Two-sided Dirac bounds for an inner electron in a screened Er atom

In the continuum in three dimensions (ħ = c = 1, unit mass), the radial Dirac equations are G′ + κG/r = (1 + E − V)F and F′ − κF/r = (1 − E + V)G, with V = −0.496/(r(1 + 0.02r)²). This is a rounded one-electron model for Z = 68, with mc² taken as 511 keV. The less singular solution is taken at r = 0. Bound the lowest level above −1 for κ = −3 (3d5/2) and κ = 2 (3d3/2). Errors are relative to the binding energy 1 − E.

Bounds are rounded outwards (lower ones down, upper ones up). Errors come from the printed numbers.

Eliminating F shows that Q = ∫[(G′ + κG/r)²/(1 + E − V) + (1 − E + V)G²] dr vanishes on an eigenfunction. Its denominator is positive for E > −1, as V ≤ 0. Completing the square with any guess y(r) for −F/G gives Q ≥ ∫(1 + y²)(L − E)G² dr, where L = V + (1 − y² + y′ − 2κy/r)/(1 + y²). So E ≥ inf L. Since Q falls as E rises, any G with Q < 0 at a trial energy under 1 puts a level below it (Talman's minimax). Averages are taken in G². From a simple start, and with coefficients from convex optimization, each step adds the term that does best and can be rounded and proved in interval arithmetic, with near ties going to the shorter formula. A few of the others, picked by rank, are compared with it, using unrounded and uncertified optima. The tables give L at a few radii, the lower bound's error, and the time to round and prove it. Errors are measured from the middle of a validated node count's interval.

Take κ = −3 (3d5/2). As V ≥ −0.496/r, E ≥ √(1 − (0.496/3)²) ≥ 0.9862 (535%).
1. With y = 0.025 + 2.912/(50 + r), y′ + 6y/r = 0.15/r + 14.56(60 + r)/(r(50 + r)²) and L ≥ 0.997808, tightest at r ≈ 26.
2. Adding r/(100 + r) removes 99.5% of the error. That gain would be 99% as large with r/√(10000 + r²) and 77% with 1/(1 + r). With y = 0.0136 + 3.48266/(50 + r) + 0.019028r/(100 + r), y′ + 6y/r = 0.0816/r + 17.4133(60 + r)/(r(50 + r)²) + 0.038056(350 + 3r)/(100 + r)² and L ≥ 0.997828211, tightest at r ≈ 16 and 38.
A node count gives 0.9978283033 < E < 0.9978283034.
step | L(9) | L(17) | L(27) | L(41) | L(70) | error | time
1 | 0.997889 | 0.997825 | 0.997808 | 0.997835 | 0.997938 | 0.93% | 70 ms
2 | 0.997828892 | 0.997828224 | 0.997828262 | 0.997828218 | 0.997829267 | 0.0043% | 0.2 s
G = r³ e^(−0.13r) has ⟨V⟩ ≈ −0.01053624 and ⟨0.13²/(1.997879 − V)⟩ ≈ 0.00841472, whose sum is below −0.002121, so E ≤ 0.997879 (2.3%). G = r^2.54 e^(−0.107r) has ⟨V⟩ ≈ −0.010157500 and ⟨(0.46/r + 0.107)²/(1.9978369 − V)⟩ ≈ 0.007994324, whose sum is below −0.0021631, so E ≤ 0.9978369 (0.40%). The Schrödinger equation gives about 0.9978645, rest mass included, which these bounds exclude even without the node count.

Take κ = 2 (3d3/2).
1. With y = −0.56 + 0.567r/√(100 + r²), y′ − 4y/r = 2.24/r − 2.268(75 + r²)/(100 + r²)^(3/2) and L ≥ 0.99719, tightest at r ≈ 25.
2. Adding r/(1 + r²) removes 72% of the error. That gain would be 92% as large with r/(1 + r). With y = −0.21 + 0.2446r/√(100 + r²) − 1.28r/(1 + r²), y′ − 4y/r = 0.84/r − 0.9784(75 + r²)/(100 + r²)^(3/2) + 1.28(3 + 5r²)/(1 + r²)² and L ≥ 0.99759, tightest at r ≈ 9.2, 24 and ∞.
3. Adding r e^(−0.02r) removes 46% of the error. That gain would be 99% as large with r/(2500 + r²). With y = −0.15 + 0.184r/√(100 + r²) − 1.47r/(1 + r²) + 0.00028r e^(−0.02r), y′ − 4y/r = 0.6/r − 0.736(75 + r²)/(100 + r²)^(3/2) + 1.47(3 + 5r²)/(1 + r²)² − 0.0000056(150 + r)e^(−0.02r) and L ≥ 0.997661, tightest at r ≈ 11, 25 and 65.
A node count gives 0.99774563 < E < 0.99774564.
step | L(8) | L(16) | L(26) | L(40) | L(60) | error | time
1 | 0.99728 | 0.99781 | 0.99720 | 0.99778 | 0.99859 | 25% | 90 ms
2 | 0.99778 | 0.99772 | 0.99760 | 0.99774 | 0.99790 | 6.9% | 0.3 s
3 | 0.998161 | 0.997690 | 0.997662 | 0.997676 | 0.997670 | 3.8% | 0.3 s
G = r³ e^(−0.13r) has ⟨V⟩ ≈ −0.01053624 and ⟨(5/r − 0.13)²/(1.997803 − V)⟩ ≈ 0.00833921, whose sum is below −0.002197, so E ≤ 0.997803 (2.5%). G = r^(5/2) e^(−0.108r) has ⟨V⟩ ≈ −0.010573970 and ⟨(4.5/r − 0.108)²/(1.997753 − V)⟩ ≈ 0.008326910, whose sum is below −0.002247, so E ≤ 0.997753 (0.33%).

Without the node counts, the best bounds above put E(2) − E(−3) between −0.090 and −0.038 keV, which fixes the sign of this spin–orbit splitting.